Raising a lower bound a few operators at a time: 3 electrons in 5 orbitals of CaGa at 3.20 Å

CaGa, with its nuclei 3.20 Å apart along z. We keep 3 electrons in 5 delocalized ROHF/def2-TZVP orbitals of the doublet, named by their main parts, and freeze the other 48. Filled in the mean field: 1 = σ(Ca–Ga). Half filled: 2 = px(Ga). Empty: 3 = σ*(Ca–Ga) − pz(Ca), 4 = px(Ca), 5 = σ*(Ca–Ga) + pz(Ca).

Let a_p and b_p remove an up and a down electron from orbital p, and E_pq = a_p†a_q + b_p†b_q. Then H = Σ h_pq E_pq + ½ Σ (pq|rs) (E_pq E_rs − δ_qr E_ps) is defined by these rounded integrals, with h_pq = h_qp and (pq|rs) = (qp|rs) = (rs|pq). Any others are set to zero. That can drop small repulsion integrals. With that and the rounding, this H is only a model of the active space. Energies are in millihartree.
h11 = −602, h22 = −539, h33 = −504, h44 = −432, h55 = −395, h13 = 53, h15 = −10, h24 = −8, h35 = −27
(11|11) = 217, (11|22) = 174, (11|33) = 192, (11|44) = 193, (11|55) = 190, (22|22) = 265, (22|33) = 192, (22|44) = 160, (22|55) = 208, (33|33) = 205, (33|44) = 170, (33|55) = 196, (44|44) = 195, (44|55) = 167, (55|55) = 207
(12|12) = 11, (13|13) = 49, (14|14) = 33, (15|15) = 22, (23|23) = 10, (24|24) = 20, (25|25) = 10, (34|34) = 10, (35|35) = 41, (45|45) = 11
(11|13) = −4, (11|15) = 15, (11|24) = 10, (11|35) = −9, (22|13) = −54, (22|15) = −4, (22|24) = −33, (22|35) = 44, (33|13) = −15, (33|15) = −10, (33|24) = −10, (33|35) = 15, (44|13) = 7, (44|15) = 14, (44|24) = 12, (44|35) = −10, (55|13) = −32, (55|15) = −3, (55|24) = −13, (55|35) = 26
(12|14) = 12, (12|23) = −8, (12|34) = 2, (12|45) = 9, (13|15) = −2, (13|24) = 14, (13|35) = −36, (14|23) = −3, (14|25) = 9, (14|34) = 11, (14|45) = 12, (15|24) = 13, (15|35) = −10, (23|25) = 3, (23|45) = −6, (24|35) = −20, (25|45) = 2

E₀ is the lowest energy of this finite-basis H for N↑ = 2 up and N↓ = 1 down electrons. Write u_p = a_p†a_p and d_p = b_p†b_p for the occupations. ⟨H⟩ is linear in the moments, the expectation values of normal-ordered products, which make up the reduced density matrices (RDMs). As H is real, we can take the state to be real, so that a product and its adjoint have the same moment. Minimizing ⟨H⟩ over all values of the moments that meet a chosen set of necessary conditions is a semidefinite program, and gives a lower bound (the variational 2-RDM method, or bootstrap).

The N-representability conditions that we impose are:
- Sum rules: ⟨(N↑ − 2)X⟩ = ⟨(N↓ − 1)X⟩ = 0, where X is 1, a_p†a_q or b_p†b_q.
- Box bounds: a product of occupations has a moment between 0 and 1, and any other moment is within ±0.5.
- ⟨A†A⟩ ≥ 0 for each single operator A that is a product of one or two creators or annihilators.
- The square O†O has ⟨O†O⟩ ≥ 0 for every real combination O of the operators in a chosen basis, so that their moment matrix ⟨A†B⟩ is positive semidefinite. It has a block for each way of changing N↑ and N↓: a†a (with b†b and 1), a†b, b†a, aa, ba, bb, a†a†, a†b†, b†b†, a, b, a† and b†. Complete blocks give the P (pair), Q (hole pair) and G (particle–hole) conditions.

This H is small enough to diagonalize, so we do that first. To make a trial state, we take the main kets of the exact lowest state, and optimize and round their amplitudes. This trial state, which we don't normalize, gives an upper bound. In its kets, pq creates the singlet pair a_p†b_q† + a_q†b_p†, pp creates a_p†b_p†, and a lone p creates a_p†.
ψ = 200|11 2⟩ − 43|33 2⟩ + 20|12 3⟩ − 20|44 2⟩ − 14|13 4⟩ + 13|11 4⟩ − 13|15 4⟩ − 9|15 2⟩ + 9|22 4⟩ + 8|13 2⟩ − 6|14 5⟩ − 6|55 2⟩ − 5|33 4⟩ + 5|35 2⟩ + 3|34 5⟩ − 2|12 5⟩ + 2|23 5⟩ − |35 4⟩
Its energy is U ≈ −1208.830, and its correlation energy, counted from its first ket, is 20. The orbitals hold 1.86, 0.98, 0.11, 0.04 and 0.01 electrons. By the gap we mean U minus the lower bound, and by a gain or loss a rise or fall of the lower bound. We also solve with complete blocks beforehand, and use that bound and E₀ to judge our progress and decide when to stop.

We start from an empty basis, and add 57 operators by a quick search that, after each solve, takes the candidate with the highest estimated gain per operator. That gives this basis:
Block a†a: u1, a1†a3, a1†a5, u2, a2†a4, a3†a1, u3, a3†a5, a4†a2, u4, a5†a3, b1†b3, b1†b5, d2, b2†b4, b3†b1, d3, b3†b5, b4†b2, d4, b5†b3, d5
Block a†b: a1†b1, a1†b3, a1†b5, a2†b2, a2†b4, a3†b1, a3†b3, a3†b5, a4†b2, a4†b4, a5†b1, a5†b3, a5†b5
Block aa: a3a1, a4a2, a5a3
Block ba: all but b2a1, b4a1, b1a2, b3a2, b5a2, b2a3, b3a4, b5a4 and b4a5
Block bb: b3b1, b4b2, b5b3
The bound is then −1221.39.

At each step we look for single operators or small groups that would rule out the current minimizer, and shortlist them, mainly by cheap estimates that use ψ. We try each candidate by solving again, and keep the one that raises the bound most per operator. Those that we show or work through are picked afterwards: the winner, and a sample that favours large gains and violations. Choices are made before rounding, and ties or very near ties are broken arbitrarily. Gains, losses and computed bounds follow from the rounded gaps, so a very small gain or loss shows as zero. Moments, matrix entries, weights and other diagnostics are each rounded from unrounded values, so they can disagree in the last digits, or show as zero when small. Numbers are computed in floating point unless they are called proved. Proved bounds are rounded outwards, and the windows between them come from the printed numbers, as do percentages. By the minimizer we mean the optimal moments, taken near their analytic centre if they aren't unique.

The dual solution is a certificate: it writes ⟨H⟩ as the bound plus nonnegative terms, such as weighted squares. A term's slack is its value in ψ, so the slacks add up to the gap and show where the bound, or ψ, falls short. In a tight certificate, an operator's square can therefore have a large weight only if the operator nearly annihilates ψ. A certificate's split into squares isn't unique, so squares that we quote in different places can come from different splits.

Step 1. The gap is 12.56. We try 21 candidates, and show 8.
Slack in each block or other part of the certificate, leaving out any that rounds to zero: box bounds 0.1, single operators 0.2, a†a 3.7, a†b 3.7, aa 0.9, ba 4.0.
(a) The minimizer has ⟨a1†b1†b2a2⟩ = −0.10 (0.00 in ψ; coefficient 22 in ⟨H⟩, counting every term with this moment), ⟨d1⟩ = 0.81 (0.92 in ψ), ⟨a1†b1†b2a4⟩ = −0.17 (−0.04 in ψ; coefficient 24 in ⟨H⟩), ⟨d2⟩ = 0.08, ⟨u1d2⟩ = 0.08, ⟨u2d1⟩ = 0.78, ⟨u4d1⟩ = 0.03 and ⟨d1a2†a4⟩ = 0.08. For O = a1†b2 − 0.8 a2†b1 − 0.3 a4†b1,
⟨O†O⟩ = [⟨d2⟩ − ⟨u1d2⟩] + 0.64[⟨d1⟩ − ⟨u2d1⟩] + 0.09[⟨d1⟩ − ⟨u4d1⟩] + 1.6⟨a1†b1†b2a2⟩ + 0.6⟨a1†b1†b2a4⟩ − 0.48⟨d1a2†a4⟩ = 0.00 + 0.02 + 0.07 − 0.16 − 0.10 − 0.04 = −0.21, against 0.039 in ψ.
Adding a1†b2, a2†b1 and a4†b1 gains 2.11, though none of them helps alone.
(b) The minimizer has ⟨a4†b1†b4a5⟩ = −0.11 (0.00 in ψ; coefficient 24 in ⟨H⟩) and ⟨u5d4⟩ = 0. For O = b4a5 + 0.9 b1a4,
⟨O†O⟩ = ⟨u5d4⟩ + 0.81⟨u4d1⟩ + 1.8⟨a4†b1†b4a5⟩ = 0.000 + 0.024 − 0.198 = −0.174, against 0.004 in ψ.
Adding b4a5 gains 1.08.
(c) The minimizer has ⟨a4†b3†b2a5⟩ = 0.027 (0.000 in ψ; coefficient −12 in ⟨H⟩), ⟨u4d3⟩ = 0 and ⟨u5d2⟩ = 0.004. For O = b3a4 − 0.9 b2a5,
⟨O†O⟩ = ⟨u4d3⟩ + 0.81⟨u5d2⟩ − 1.8⟨a4†b3†b2a5⟩ = 0.000 + 0.003 − 0.049 = −0.046, against 0.0048 in ψ.
Adding b3a4 gains 0.63.
Gains from other candidates: a5†a1 → 0.57; u5 → 0.24; b1†a5 and b4†a4 → 0.50; b2a1 → 0.22; b1a2 and b2a3 → 1.53.
We keep b4a5, which takes a pair from px(Ca) and σ*(Ca–Ga) + pz(Ca). Since b4a5 takes an electron from the nearly empty σ*(Ca–Ga) + pz(Ca), it nearly annihilates ψ, and its square averages to only 0.0010 there. The new certificate has b4a5 in the square of b4a5 − 0.23 b4a3 + 0.11 b1a4 − 0.03 b2a5, with weight 76, and its cross terms with b4a5 supply 16 of the coefficient 24 of ⟨a4†b1†b4a5⟩ in ⟨H⟩.

In tables, O combines the new operators, and perhaps some already in the basis, so that its square has a negative average at the minimizer.

Step 2. The gap is 11.48. We try 20 candidates, and show 8.
The off-diagonal moments that lower the minimizer's energy most, relative to ψ, are ⟨b1†b3⟩ = −0.01 (0.05 in ψ; coefficient 106 in ⟨H⟩), ⟨a1†b1†b2a4⟩ = −0.16 (−0.04 in ψ; coefficient 24 in ⟨H⟩), ⟨d2a1†a3⟩ = 0.025 (0.000 in ψ; coefficient −108 in ⟨H⟩) and ⟨u2a1†a3⟩ = −0.035 (−0.063 in ψ; coefficient −92 in ⟨H⟩).
The minimizer has ⟨a2†b1†b5a4⟩ = −0.088 (−0.059 in ψ; coefficient 26 in ⟨H⟩) and ⟨a1†b1†b5a5⟩ = −0.06 (−0.03 in ψ; coefficient 44 in ⟨H⟩). For A = b1†b5, B = a4†a2, C = b4†b2 and D = a5†a1,
⟨A†A⟩ = ⟨d5⟩ − ⟨d1d5⟩ = 0.0113
⟨A†B⟩ = ⟨a2†b1†b5a4⟩ = −0.088, ⟨B†B⟩ = ⟨u2⟩ − ⟨u2u4⟩ = 0.88
⟨A†C⟩ = −⟨b1†b2†b5b4⟩ = 0.007, ⟨B†C⟩ = ⟨a2†b4†b2a4⟩ = 0.01, ⟨C†C⟩ = ⟨d2⟩ − ⟨d2d4⟩ = 0.08
⟨A†D⟩ = ⟨a1†b1†b5a5⟩ = −0.063, ⟨B†D⟩ = −⟨a1†a4†a5a2⟩ = 0.00, ⟨C†D⟩ = ⟨a1†b4†b2a5⟩ = 0.00, ⟨D†D⟩ = ⟨u1⟩ − ⟨u1u5⟩ = 0.91
So O = A + 0.1B − 0.1C + 0.07D has ⟨O†O⟩ = −0.0027, against 0.0058 in ψ.
Adding a5†a1 gains 0.44.
Other candidates:
add | O | ⟨O†O⟩ | in ψ | gain
u5 | u5 + 0.6 a2†a4 − 0.3 a1†a3 − 0.2 a5†a3 − 0.1 u2 | −0.010 | 0.013 | 0.26
a1†b2, a2†b1, a4†b1 | a1†b2 − 0.8 a2†b1 − 0.3 a4†b1 | −0.20 | 0.039 | 1.84
a1†b2, a4†b1 | a1†b2 − 0.2 a4†b1 | −0.033 | 0.022 | 0.89
b1a2 | b4a5 + 0.2 b1a2 | −0.022 | 0.026 | 1.91
b1a2, b2a3 | b2a3 + 0.8 b1a4 − 0.3 b1a2 | −0.17 | 0.022 | 3.24
b2a3 | b2a3 + b1a4 | −0.088 | 0.031 | 0.24
b5b1 | b3b1 + b5b1 | −0.018 | 0 | 0.36
We keep b1a2, which takes a pair from σ(Ca–Ga) and px(Ga).

Step 3. The gap is 9.57. We try 21 candidates.
Terms with most slack, taking at most one from each block: the square of b4a4 + 0.65 b4a2 + 0.54 b2a2 + 0.53 b2a4 + … with weight 48 has 3.4; the square of d2 − 0.91 a2†a4 − 0.79 b1†b5 + 0.59 b3†b5 + … with weight 42 has 1.6.
As a check, we then solve for each operator not yet in block a†a, with these gains: the constant → 0.32; a1†a2 → 0.00; a1†a4 → 0.00; a2†a1 → 0.00; a2†a3 → 0.00; a2†a5 → 0.00; a3†a2 → 0.00; a3†a4 → 0.00; a4†a1 → 0.00; a4†a3 → 0.00; a4†a5 → 0.00; a5†a1 → 0.35; a5†a2 → 0.00; a5†a4 → 0.00; u5 → 0.32; d1 → 0.32; b1†b2 → 0.00; b1†b4 → 0.00; b2†b1 → 0.00; b2†b3 → 0.00; b2†b5 → 0.00; b3†b2 → 0.00; b3†b4 → 0.00; b4†b1 → 0.00; b4†b3 → 0.00; b4†b5 → 0.00; b5†b1 → 0.36; b5†b2 → 0.00; b5†b4 → 0.00.
And for each not yet in block aa: a2a1 → 0.00; a4a1 → 0.00; a5a1 → 0.05; a3a2 → 0.00; a5a2 → 0.00; a4a3 → 0.00; a5a4 → 0.00.
And for each not yet in block ba: b2a1 → 0.35; b4a1 → 0.57; b3a2 → 0.20; b5a2 → 0.11; b2a3 → 1.33; b3a4 → 0.67; b5a4 → 0.27.
The best of these is also the best of our candidates. We keep b2a3, which takes a pair from px(Ga) and σ*(Ca–Ga) − pz(Ca). To see why b2a3 and b1a2 go together, note that b2a3|12 3⟩ = b1a2|11 2⟩. These kets have amplitudes 20 and 200 in ψ, so they cancel in b2a3 − 0.1 b1a2. Its square averages to 0.000071 in ψ, against 0.0092 for b2a3 alone. The new certificate has b2a3 in the square of b2a3 − 0.38 b4a5 − 0.33 b4a3 − 0.2 b1a2 + …, with weight 35, and its cross terms with b2a3 supply −14 of the coefficient −16 of ⟨a2†b1†b2a3⟩ in ⟨H⟩.

Step 4. The gap is 8.24. We try 20 candidates, and show 10.
Slack by part: single operators 0.1, a†a 2.5, a†b 0.9, aa 0.8, ba 3.9.
(a) The minimizer has ⟨a4†b3†b2a5⟩ = 0.037 (0.00 in ψ; coefficient −12 in ⟨H⟩), ⟨u4d3⟩ = 0 and ⟨u5d2⟩ = 0.00. For O = b3a4 − b2a5,
⟨O†O⟩ = ⟨u4d3⟩ + ⟨u5d2⟩ − 2⟨a4†b3†b2a5⟩ = 0.000 + 0.000 − 0.074 = −0.074, against 0.0047 in ψ.
Adding b3a4 gains 0.76.
(b) The minimizer has ⟨d1b3†b5⟩ = −0.0068 (0.000 in ψ; coefficient −14 in ⟨H⟩), ⟨d1d3⟩ = 0 and ⟨d1d5⟩ = 0. For O = b3b1 + b5b1,
⟨O†O⟩ = ⟨d1d3⟩ + ⟨d1d5⟩ + 2⟨d1b3†b5⟩ = 0.0000 + 0.0000 − 0.0136 = −0.0136, against 0 in ψ.
Adding b5b1 gains 0.21.
(c) The minimizer has ⟨a2†b1†b2a3⟩ = 0.15 (0.09 in ψ; coefficient −16 in ⟨H⟩), ⟨a2†b1†b5a4⟩ = −0.089 (−0.059 in ψ; coefficient 26 in ⟨H⟩), ⟨a3†b2†b5a4⟩ = 0.001 (−0.006 in ψ; coefficient 0 in ⟨H⟩), ⟨u2d1⟩ = 0.81, ⟨u3d2⟩ = 0.03 and ⟨u4d5⟩ = 0. For O = b5a4 − 0.6 b2a3 + 0.2 b1a2,
⟨O†O⟩ = ⟨u4d5⟩ + 0.36⟨u3d2⟩ + 0.04⟨u2d1⟩ − 1.2⟨a3†b2†b5a4⟩ + 0.4⟨a2†b1†b5a4⟩ − 0.24⟨a2†b1†b2a3⟩ = 0.000 + 0.011 + 0.032 − 0.001 − 0.036 − 0.036 = −0.030, against 0.0054 in ψ.
Adding b5a4 gains 0.39.
Gains from other candidates: b5†b1 → 0.44; a1†b2 and a2†b1 → 1.02; a1†b2, a2†b1 and a4†b1 → 1.69; a1†b2 and a4†b1 → 0.55; b2a1 → 0.63; b4a1 → 0.71; b5a2 → 0.15.
We keep b3a4, which takes a pair from σ*(Ca–Ga) − pz(Ca) and px(Ca). Note that b3a4|13 4⟩ = b1a2|11 2⟩. These kets have amplitudes −14 and 200 in ψ, so they cancel in b3a4 + 0.07 b1a2. Its square averages to 0.0012 in ψ, against 0.0054 for b3a4 alone. The new certificate has b3a4 in the square of b3a4 + 0.41 b4a3 + 0.4 b1a4 + 0.08 b1a2 + …, with weight 27, and its cross terms with b3a4 supply 4.5 of the coefficient 28 of ⟨a2†b1†b3a4⟩ in ⟨H⟩.

Step 5. The gap is 7.48. We try 19 candidates, and show 12.
(a) The minimizer has ⟨a1†b1†b2a2⟩ = −0.10 (0.00 in ψ; coefficient 22 in ⟨H⟩), ⟨d1⟩ = 0.85, ⟨d2⟩ = 0.06, ⟨u1d2⟩ = 0.06 and ⟨u2d1⟩ = 0.83. For O = a1†b2 − 0.9 a2†b1,
⟨O†O⟩ = [⟨d2⟩ − ⟨u1d2⟩] + 0.81[⟨d1⟩ − ⟨u2d1⟩] + 1.8⟨a1†b1†b2a2⟩ = 0.000 + 0.016 − 0.180 = −0.164, against 0.014 in ψ.
Adding a1†b2 and a2†b1 gains 0.94, though neither helps alone.
(b) The minimizer has ⟨a1†b1†b2a2⟩ = −0.10 (0.00 in ψ; coefficient 22 in ⟨H⟩) and ⟨a1†b1†b4a2⟩ = −0.10 (0.01 in ψ; coefficient 24 in ⟨H⟩). For A = a2†b1, B = a1†b2 and C = a1†b4,
⟨A†A⟩ = ⟨d1⟩ − ⟨u2d1⟩ = 0.02
⟨A†B⟩ = −⟨a1†b1†b2a2⟩ = 0.10, ⟨B†B⟩ = ⟨d2⟩ − ⟨u1d2⟩ = 0
⟨A†C⟩ = −⟨a1†b1†b4a2⟩ = 0.10, ⟨B†C⟩ = ⟨b2†b4⟩ − ⟨u1b2†b4⟩ = 0.01, ⟨C†C⟩ = ⟨d4⟩ − ⟨u1d4⟩ = 0.01
So O = A − 0.8B − 0.7C has ⟨O†O⟩ = −0.26, against 0.032 in ψ.
Adding a1†b2, a1†b4 and a2†b1 gains 1.14, though none of them helps alone.
(c) The minimizer has ⟨d4a1†a3⟩ = −0.021 (0.000 in ψ; coefficient 14 in ⟨H⟩), ⟨a1†b4†b1a4⟩ = −0.019 (−0.001 in ψ; coefficient 66 in ⟨H⟩), ⟨a3†b4†b1a4⟩ = −0.011 (0.000 in ψ; coefficient 22 in ⟨H⟩), ⟨u1d4⟩ = 0.017, ⟨u3d4⟩ = 0.013 and ⟨u4d1⟩ = 0.018. For O = b4a1 + b4a3 + 0.8 b1a4,
⟨O†O⟩ = ⟨u1d4⟩ + ⟨u3d4⟩ + 0.64⟨u4d1⟩ + 2⟨d4a1†a3⟩ + 1.6⟨a1†b4†b1a4⟩ + 1.6⟨a3†b4†b1a4⟩ = 0.017 + 0.013 + 0.012 − 0.042 − 0.030 − 0.018 = −0.048, against 0.0055 in ψ.
Adding b4a1 gains 0.94.
Gains from other candidates: the constant → 0.22; u5 → 0.22; b5†b1 → 0.42; a1†b2, a2†b1 and a4†b1 → 1.50; a1†b4 and a2†b1 → 0.71; b2a1 and b3a2 → 1.66; b3a2 → 0.85; b5a4 → 0.75; b5b1 → 0.14.
We keep b4a1, which takes a pair from σ(Ca–Ga) and px(Ca). Since b4a1 takes an electron from the nearly empty px(Ca), it nearly annihilates ψ, and its square averages to only 0.0008 there. The new certificate has b4a1 in the square of b1a4 + 0.94 b4a3 + 0.75 b4a1 + 0.65 b4a5 + …, with weight 21, and its cross terms with b4a1 supply 32 of the coefficient 66 of ⟨a1†b4†b1a4⟩ in ⟨H⟩.

Step 6. The gap is 6.54. We try 18 candidates, and show 9.
(a) The minimizer has ⟨d3a2†a4⟩ = 0.019 (0.002 in ψ; coefficient −20 in ⟨H⟩), ⟨a2†b3†b1a4⟩ = 0.027 (0.016 in ψ; coefficient 28 in ⟨H⟩), ⟨u4b1†b3⟩ = −0.009 (−0.002 in ψ; coefficient 14 in ⟨H⟩), ⟨u2d3⟩ = 0.042, ⟨u4d1⟩ = 0.013 and ⟨u4d3⟩ = 0.007. For O = b1a4 + b3a4 − 0.8 b3a2,
⟨O†O⟩ = ⟨u4d1⟩ + ⟨u4d3⟩ + 0.64⟨u2d3⟩ + 2⟨u4b1†b3⟩ − 1.6⟨a2†b3†b1a4⟩ − 1.6⟨d3a2†a4⟩ = 0.013 + 0.007 + 0.027 − 0.018 − 0.043 − 0.030 = −0.044, against 0.011 in ψ.
Adding b3a2 gains 0.72.
(b) The minimizer has ⟨a1†b1†b2a2⟩ = −0.08 (0.00 in ψ; coefficient 22 in ⟨H⟩), ⟨d1⟩ = 0.87, ⟨d2⟩ = 0.05, ⟨u1d2⟩ = 0.05 and ⟨u2d1⟩ = 0.85. For O = a1†b2 − 0.9 a2†b1,
⟨O†O⟩ = [⟨d2⟩ − ⟨u1d2⟩] + 0.81[⟨d1⟩ − ⟨u2d1⟩] + 1.8⟨a1†b1†b2a2⟩ = 0.000 + 0.016 − 0.144 = −0.128, against 0.014 in ψ.
Adding a1†b2 and a2†b1 gains 0.63, though neither helps alone.
(c) The minimizer has ⟨d1b3†b5⟩ = −0.0055 (0.000 in ψ; coefficient −14 in ⟨H⟩), ⟨d1d3⟩ = 0 and ⟨d1d5⟩ = 0. For O = b3b1 + b5b1,
⟨O†O⟩ = ⟨d1d3⟩ + ⟨d1d5⟩ + 2⟨d1b3†b5⟩ = 0.0000 + 0.0000 − 0.0110 = −0.0110, against 0 in ψ.
Adding b5b1 gains 0.15.
Gains from other candidates: a5†a1 → 0.22; u5 → 0.17; b5†b1 → 0.39; a1†b2, a2†b1 and a4†b1 → 1.11; b2a1 → 0.14; b5a4 → 0.56.
We keep b3a2, which takes a pair from px(Ga) and σ*(Ca–Ga) − pz(Ca). The new certificate has b3a2 in the square of b1a4 + 0.82 b3a4 + 0.68 b4a3 − 0.58 b3a2 − 0.2 b2a5 + …, with weight 24, and its cross terms with b3a2 supply 5.7 of the coefficient 6 of ⟨a2†b3†b2a5⟩ in ⟨H⟩.

Step 7. The gap is 5.82. We try 17 candidates, and show 7.
Terms with most slack: the square of b4a4 + 0.65 b4a2 + 0.55 b2a2 + 0.45 b2a4 + … with weight 63 has 2.4; the square of b1†b5 − 0.95 d2 + 0.91 b1†b3 − 0.89 b3†b5 + … with weight 35 has 0.8; the square of a4a2 + 0.1 a3a1 − 0.09 a5a3 with weight 48 has 0.5.
Off the diagonal, the energy is lowered most by ⟨a1†b1†b2a2⟩ = −0.09 (0.00 in ψ; coefficient 22 in ⟨H⟩), ⟨b1†b3⟩ = 0.026 (0.046 in ψ; coefficient 106 in ⟨H⟩), ⟨a1†b1†b4a2⟩ = −0.07 (0.01 in ψ; coefficient 24 in ⟨H⟩) and ⟨a1†b1†b2a4⟩ = −0.10 (−0.04 in ψ; coefficient 24 in ⟨H⟩).
add | O | ⟨O†O⟩ | in ψ | gain
a5†a1 | b1†b5 + 0.1 a4†a2 + 0.06 a5†a1 + 0.03 u2 | −0.0016 | 0.0033 | 0.30
a1†b2, a1†b4, a2†b1 | a2†b1 − 0.9 a1†b2 − 0.6 a1†b4 | −0.23 | 0.031 | 0.89
a1†b2, a2†b1 | a1†b2 − 0.9 a2†b1 | −0.16 | 0.014 | 0.78
b2a1 | b1a4 + 0.8 b4a5 + 0.6 b2a1 − 0.6 b3a2 | −0.017 | 0.0017 | 0.20
b5a2 | b2a5 + 0.7 b5a2 + 0.3 b3a2 | −0.0079 | 0.0023 | 0.12
b5a4 | b5a4 − 0.7 b2a3 + 0.2 b1a2 | −0.032 | 0.0041 | 0.75
b5b1 | b3b1 + b5b1 | −0.014 | 0 | 0.23
We keep b5a4, which takes a pair from px(Ca) and σ*(Ca–Ga) + pz(Ca). Note that b5a4|15 4⟩ = b1a2|11 2⟩. These kets have amplitudes −13 and 200 in ψ, so they cancel in b5a4 + 0.065 b1a2. Its square averages to 0.000077 in ψ, against 0.0039 for b5a4 alone. The new certificate has b5a4 in the square of b5a4 + 0.35 b4a3 − 0.28 b2a3 + 0.11 b1a2 + …, with weight 55, and its cross terms with b5a4 supply 12 of the coefficient 26 of ⟨a2†b1†b5a4⟩ in ⟨H⟩.

Step 8. The gap is 5.07. We try 16 candidates, and show 7.
add | O | ⟨O†O⟩ | in ψ | gain
a5†a1 | b1†b5 − 0.4 b1†b3 − 0.1 a3†a1 + 0.06 a5†a1 + 0.05 a4†a2 + 0.04 u2 | −0.0024 | 0.0016 | 0.18
a1†b2, a1†b4, a2†b1 | a2†b1 − 0.9 a1†b2 − 0.5 a1†b4 | −0.23 | 0.028 | 1.12
a1†b2, a2†b1 | a1†b2 − 0.9 a2†b1 | −0.17 | 0.014 | 0.99
a1†b2, a2†b1, a4†b1 | a1†b2 − 0.9 a2†b1 − 0.2 a4†b1 | −0.20 | 0.011 | 1.32
b2a1 | b3a4 − 0.6 b3a2 + 0.5 b2a1 − 0.4 b4a1 + 0.1 b1a2 | −0.0051 | 0.0035 | 0.08
b5a2 | b5a2 + 0.8 b2a5 + 0.5 b1a4 | −0.011 | 0.0024 | 0.25
b5b1 | b3b1 + b5b1 | −0.010 | 0 | 0.16
We keep a1†b2 and a2†b1.

Step 9. The gap is 4.08. We try 23 candidates, and show 9.
Terms with most slack: the square of b4a4 + 0.68 b4a2 + 0.56 b2a4 + 0.33 b5a5 + … with weight 80 has 1.3; the square of b1†b3 − 0.89 b3†b5 − 0.8 a3†a5 + 0.79 a1†a3 + … with weight 54 has 0.7.
Off the diagonal, the energy is lowered most by ⟨a1†b1†b4a4⟩ = −0.118 (−0.091 in ψ; coefficient 66 in ⟨H⟩), ⟨a1†b1†b2a4⟩ = −0.09 (−0.04 in ψ; coefficient 24 in ⟨H⟩) and ⟨a1†b1†b4a2⟩ = −0.05 (0.01 in ψ; coefficient 24 in ⟨H⟩).
add | O | ⟨O†O⟩ | in ψ | gain
a2†a1, a4†a1, b1†b4 | b1†b4 + 0.7 a2†a1 + 0.2 a4†a1 | −0.051 | 0.013 | 0.26
a1†b4 | a1†b4 − 0.9 a2†b1 | −0.057 | 0.028 | 0.13
a1†b4, a4†b1 | a1†b4 − 0.9 a2†b1 − 0.2 a4†b1 | −0.10 | 0.005 | 0.94
a3†b4 | a1†b2 − 0.5 a2†b1 − 0.4 a3†b4 | −0.0024 | 0.011 | 0.03
a4†b1 | a1†b2 − 0.6 a2†b1 − 0.2 a4†b1 | −0.019 | 0.013 | 0.33
a4†b5 | a4†b5 + 0.9 a1†b2 − 0.6 a2†b1 | −0.013 | 0.0038 | 0.15
b5a2 | b5a2 + 0.8 b2a5 + 0.6 b1a4 | −0.011 | 0.0026 | 0.21
b2b1, b4b1 | b2b1 + b4b1 | −0.020 | 0 | 0.12
b5b1 | b3b1 + b5b1 | −0.0093 | 0 | 0.13
We keep a1†b4 and a4†b1. Note that a1†b4|44 2⟩ = −a4†b1|11 2⟩. These kets have amplitudes −20 and 200 in ψ, so they cancel in a1†b4 − 0.1 a4†b1. Its square averages to 0.00025 in ψ, against 0.0093 for a1†b4 alone. The new certificate has a4†b1 in the square of a1†b4 + 0.39 a1†b2 − 0.27 a2†b1 − 0.18 a4†b1, with weight 48, and its cross terms with a4†b1 supply 17 of the coefficient 66 of ⟨a1†b1†b4a4⟩ in ⟨H⟩.

Step 10. The gap is 3.14. We try 23 candidates.
As a check, we then solve for each operator not yet in block a†a, with these gains: the constant → 0.15; a1†a2 → 0.00; a1†a4 → 0.00; a2†a1 → 0.00; a2†a3 → 0.00; a2†a5 → 0.00; a3†a2 → 0.00; a3†a4 → 0.00; a4†a1 → 0.00; a4†a3 → 0.00; a4†a5 → 0.00; a5†a1 → 0.21; a5†a2 → 0.00; a5†a4 → 0.00; u5 → 0.15; d1 → 0.15; b1†b2 → 0.00; b1†b4 → 0.00; b2†b1 → 0.00; b2†b3 → 0.00; b2†b5 → 0.00; b3†b2 → 0.00; b3†b4 → 0.00; b4†b1 → 0.00; b4†b3 → 0.00; b4†b5 → 0.00; b5†b1 → 0.12; b5†b2 → 0.00; b5†b4 → 0.00.
And for each not yet in block a†b: a2†b3 → 0.12; a2†b5 → 0.37; a3†b2 → 0.11; a3†b4 → 0.08; a4†b3 → 0.01; a4†b5 → 0.04; a5†b2 → 0.03; a5†b4 → 0.01.
And for each not yet in block ba: b2a1 → 0.36; b5a2 → 0.25.
The best of these is also the best of our candidates. We keep a2†b5, which moves an electron from σ*(Ca–Ga) + pz(Ca) to px(Ga) and flips its spin.

Step 11. The gap is 2.772. We try 22 candidates, and show 10.
Slack by part: box bounds 0.01, single operators 0.01, a†a 1.27, a†b 0.45, aa 0.39, ba 0.64.
Terms with most slack: the square of b1†b3 − 0.98 b3†b5 + 0.76 a1†a3 − 0.73 a3†a5 + … with weight 57 has 0.6; the square of a4a2 + 0.14 a3a1 − 0.08 a5a3 with weight 33 has 0.39; the square of b4a4 + 0.54 b2a4 + 0.51 b5a5 + 0.34 b3a3 + … with weight 64 has 0.29.
(a) The minimizer has ⟨a1†b2†b1a4⟩ = −0.004 (0.006 in ψ; coefficient 24 in ⟨H⟩), ⟨a1†b2†b3a2⟩ = 0.025 (0.020 in ψ; coefficient −16 in ⟨H⟩), ⟨u1d2⟩ = 0.016, ⟨u2d3⟩ = 0.044, ⟨u4d1⟩ = 0.007 and ⟨a2†b3†b1a4⟩ = 0.015. For O = b2a1 + b1a4 − 0.8 b3a2,
⟨O†O⟩ = ⟨u1d2⟩ + ⟨u4d1⟩ + 0.64⟨u2d3⟩ + 2⟨a1†b2†b1a4⟩ − 1.6⟨a1†b2†b3a2⟩ − 1.6⟨a2†b3†b1a4⟩ = 0.016 + 0.007 + 0.028 − 0.008 − 0.040 − 0.024 = −0.021, against 0.0022 in ψ.
Adding b2a1 gains 0.339.
(b) The minimizer has ⟨a1†b1†b5a5⟩ = −0.050 (−0.027 in ψ; coefficient 44 in ⟨H⟩) and ⟨a2†b5†b1a4⟩ = −0.007 (−0.003 in ψ; coefficient 26 in ⟨H⟩). For A = b1†b5, B = a2†a4, C = a5†a1 and D = a4†a2,
⟨A†A⟩ = ⟨d5⟩ − ⟨d1d5⟩ = 0.00709
⟨A†B⟩ = ⟨a2†b5†b1a4⟩ = −0.00705, ⟨B†B⟩ = ⟨u4⟩ − ⟨u2u4⟩ = 0.0396
⟨A†C⟩ = ⟨a1†b1†b5a5⟩ = −0.0504, ⟨B†C⟩ = −⟨a1†a2†a5a4⟩ = −0.0625, ⟨C†C⟩ = ⟨u1⟩ − ⟨u1u5⟩ = 0.923
⟨A†D⟩ = ⟨a2†b1†b5a4⟩ = −0.0401, ⟨B†D⟩ = 0, ⟨C†D⟩ = −⟨a1†a4†a5a2⟩ = 0.002, ⟨D†D⟩ = ⟨u2⟩ − ⟨u2u4⟩ = 0.94
So O = A + 0.3B + 0.07C + 0.04D has ⟨O†O⟩ = −0.00043, against 0.0030 in ψ.
Adding a5†a1 gains 0.131.
Gains from other candidates: u5 → 0.113; a3†b2 → 0.079; a3†b4 → 0.021; a3†b4 and a4†b3 → 0.359; a4†b3 → 0.044; b5a2 → 0.272; b5b1 → 0.141; b4b3 and b5b4 → 0.164.
We keep b2a1, which takes a pair from σ(Ca–Ga) and px(Ga). The new certificate has b2a1 in the square of b2a1 − 0.95 b3a2 + 0.86 b1a4 − 0.53 b2a3 + …, with weight 15, and its cross terms with b2a1 supply −16 of the coefficient −108 of ⟨d2a1†a3⟩ in ⟨H⟩.

Step 12. The gap is 2.433. We try 21 candidates, and show 6.
Off the diagonal, the energy is lowered most by ⟨a1†b1†b4a4⟩ = −0.113 (−0.091 in ψ; coefficient 66 in ⟨H⟩), ⟨u2b1†b3⟩ = 0.058 (0.048 in ψ; coefficient −108 in ⟨H⟩) and ⟨a1†a2†a4a3⟩ = −0.093 (−0.064 in ψ; coefficient 34 in ⟨H⟩).
add | O | ⟨O†O⟩ | in ψ | gain
a5†a1 | b1†b5 + 0.4 a2†a4 − 0.1 a5†a3 − 0.1 b1†b3 + 0.08 a5†a1 + 0.04 a4†a2 | −0.0018 | 0.0047 | 0.118
a3†b2, a3†b4, a4†b3 | a3†b4 + 0.9 a3†b2 + 0.7 a4†b3 | −0.013 | 0.0023 | 0.244
a5a1 | a5a1 − a5a3 | −0.010 | 0.0022 | 0.070
b5a2 | b5a2 + 0.6 b4a1 + 0.6 b1a4 | −0.0089 | 0.0013 | 0.275
b5b1 | b3b1 + b5b1 | −0.010 | 0 | 0.141
b3b2, b5b4 | b3b2 − b5b4 | −0.013 | 0 | 0.128
We keep b5a2, which takes a pair from px(Ga) and σ*(Ca–Ga) + pz(Ca).

Step 13. The gap is 2.158. We try 20 candidates, and show 7.
add | O | ⟨O†O⟩ | in ψ | gain
1 | (no short one found with round coefficients and a sizeable violation) | – | – | 0.120
a2†b3 | a1†b2 + 0.7 a2†b3 − 0.1 a4†b1 | −0.0032 | 0.00090 | 0.035
a3†b2, a3†b4, a4†b3 | a3†b4 + 0.9 a3†b2 + 0.7 a4†b3 | −0.011 | 0.0023 | 0.165
a4a1, a3a2, a5a4 | a5a4 − 0.7 a4a1 − 0.7 a3a2 | −0.024 | 0.012 | 0.116
b2b1, b4b1 | b2b1 + b4b1 | −0.019 | 0 | 0.081
b3b2, b4b3 | b3b2 + b4b3 | −0.019 | 0 | 0.109
b3b2, b5b4 | b3b2 − b5b4 | −0.013 | 0 | 0.114
We keep the constant.

Steps 14 to 21, showing only what we keep:
step | gap | add | O | ⟨O†O⟩ | in ψ | gain
14 | 2.038 | b3b2, b4b3, b5b4 | b3b2 + 0.8 b4b3 − 0.4 b5b4 | −0.019 | 0 | 0.266
15 | 1.772 | b2b1 | b2b1 + b4b3 | −0.012 | 0 | 0.077
16 | 1.695 | a3†b4, a4†b3 | a3†b4 + 0.6 a4†b3 + 0.4 a2†b1 | −0.0067 | 0.0013 | 0.183
17 | 1.512 | a3†b2 | a3†b2 − 0.8 a1†b4 + 0.2 a4†b3 + 0.1 a4†b1 | −0.0031 | 0.00073 | 0.057
18 | 1.455 | b4b1 | b2b1 + b4b1 | −0.0068 | 0 | 0.076
19 | 1.379 | b5†b1 | (no short one found with round coefficients and a sizeable violation) | – | – | 0.058
20 | 1.321 | a5†b2 | a3†b4 + 0.5 a4†b3 + 0.2 a2†b1 − 0.2 a5†b2 | −0.00066 | 0.00020 | 0.046
21 | 1.275 | a5†a1 | (no short one found with round coefficients and a sizeable violation) | – | – | 0.048

Step 22. The gap is 1.227. We try 13 candidates, and show 7.
Gains from some candidates: a2†a5, a4†a3 and b3†b4 → 0.003; a2†b3 → 0.015; a5†b4 → 0.024; a2a1, a4a1 and a3a2 → 0.005; a4a1, a3a2 and a5a4 → 0.013; a5a1 → 0.001; b5b2 → 0.006.
A larger group can help where its members can't. So when progress is slow, we may also add many of a block's operators at once, and repeatedly drop those that the certificate needs least. Of the groups along the way that are small enough for one step (never over 14) and keep over 15% of the gain that the pruning starts with, we take the one that gains most per operator. Blocks that are hardly violated or lack fewer than four operators are left out. A dash means that the operators added gain too little to be worth pruning, or that pruning left no such group.
block | lowest eigenvalue if complete | missing operators | gain from all | group left by pruning | its gain | per operator
a†a | −0.014 | 26 | 0.627 | a1†a2, a1†a4, a2†a3, a2†a5, a3†a2, a3†a4, a4†a1, a4†a5, a5†a4, d1, b1†b4, b2†b1, b4†b1, b4†b3 | 0.340 | 0.024
aa | −0.0081 | 7 | 0.154 | a2a1, a4a1, a3a2, a5a2, a4a3, a5a4 | 0.154 | 0.026
We keep a2a1, a4a1, a3a2, a5a2, a4a3 and a5a4.

With 32 operators added, the bound is −1209.903 and the gap is 1.073. We stop here to keep the program small.

Gains from completing one block: a†a → 0.561; a†b → 0.040; b†a → 0.000; aa → 0.000; bb → 0.004; a†a† → 0.000; a†b† → 0.000; b†b† → 0.000.
Completing every block, which gives all of P, Q and G, would leave a gap of 0.438. Adding the T1 and T2 conditions as well, ⟨O†O + OO†⟩ ≥ 0 for every cubic O, would leave 0.061.

To see which of the first 18 choices still matter, we take each out of the final basis in turn:
operators | gain when added | loss if removed now
b4a5 | 1.08 | 1.898
b1a2 | 1.91 | 0.842
b2a3 | 1.33 | 0.448
b3a4 | 0.76 | 1.099
b4a1 | 0.94 | 0.121
b3a2 | 0.72 | 0.816
b5a4 | 0.75 | 0.228
a1†b2, a2†b1 | 0.99 | 1.97
a1†b4, a4†b1 | 0.94 | 1.415
a2†b5 | 0.37 | 0.120
b2a1 | 0.339 | 0.060
b5a2 | 0.275 | 0.074
1 | 0.120 | 0.028
b3b2, b4b3, b5b4 | 0.266 | 0.305
b2b1 | 0.077 | 0.126
a3†b4, a4†b3 | 0.183 | 0.187
a3†b2 | 0.057 | 0.085
b4b1 | 0.076 | 0.077

A cheaper search takes the candidate with the highest score per operator at each step, without trying the others. Let −v be the lowest eigenvalue that the candidate's block would have at the minimizer, and s the average in ψ of that eigenvector's square. From the same start, each score picks up to 13 operators, and stops sooner if it finds no candidate that fits. These are its picks, and the gap after each:
By the violation v: b4a5 → 11.48; b1a2 and b2a3 → 8.24; b3a4 → 7.48; a1†b2 and a2†b1 → 6.54; a1†b4 → 6.34; a4†b1 → 5.49; b5a4 → 4.68; b3a2 → 3.74; b2a1 → 2.923; a2†b5 → 2.606; b4a1 → 2.433.
By the relative violation v/(v + s): b5b1 → 12.17; b4a5 → 11.12; b4a1 → 10.32; b3a4 → 9.78; b5a4 → 9.51; b5a2 → 9.26; b3a2 → 8.06; b2a1 → 7.31; b1a2 → 5.74; b2a3 → 4.66; a5†a1 → 4.60; a5a1 → 4.60; b5†b1 → 4.48.
By their product v²/(v + s): b4a5 → 11.48; b1a2 and b2a3 → 8.24; b3a4 → 7.48; a1†b2 and a2†b1 → 6.54; a1†b4 and a4†b1 → 5.49; b4a1 → 4.81; b5a4 → 4.05; b3a2 → 3.14; b2a1 → 2.782; a2†b5 → 2.433.
The search above left 2.433 after 13 operators.

The sum-of-squares certificate for the conditions that we chose, rounded to rational numbers and verified in exact arithmetic, proves E₀ ≥ −1209.903. These are some of its main squares:
weight | operator | slack
114 | b4a4 + 0.27 b3a3 + 0.2 b1a1 + 0.17 b2a4 + … | 0.04
96 | b5a5 + 0.43 b3a3 − 0.21 b5a3 + 0.13 b1a1 + … | 0.01
71 | a1†b4 + 0.45 a2†b5 − 0.36 a3†b2 − 0.15 a4†b1 + … | 0.01
64 | a1†b3 + 0.3 a5†b5 − 0.21 a3†b1 + 0.16 a4†b2 + … | 0.02
54 | a1†a3 − 0.92 a3†a5 + 0.79 b1†b3 − 0.7 b3†b5 + … | 0.25
25 | a2†a4 + 0.79 b1†b3 + 0.64 a1†a5 + 0.68 + … | 0.17
Note that b4a4|44 2⟩ = b1a1|11 2⟩. These kets have amplitudes −20 and 200 in ψ, so they cancel in b4a4 + 0.1 b1a1. Its square averages to 0.000038 in ψ, against 0.0091 for b4a4 alone.

With the trial state, we have proved −1209.903 ≤ E₀ ≤ −1208.830, a window of 1.073, or 5.4% of ψ's correlation energy. Our earlier diagonalization gave E₀ ≈ −1208.892, so the lower bound is off by 1.011 and the upper by 0.062.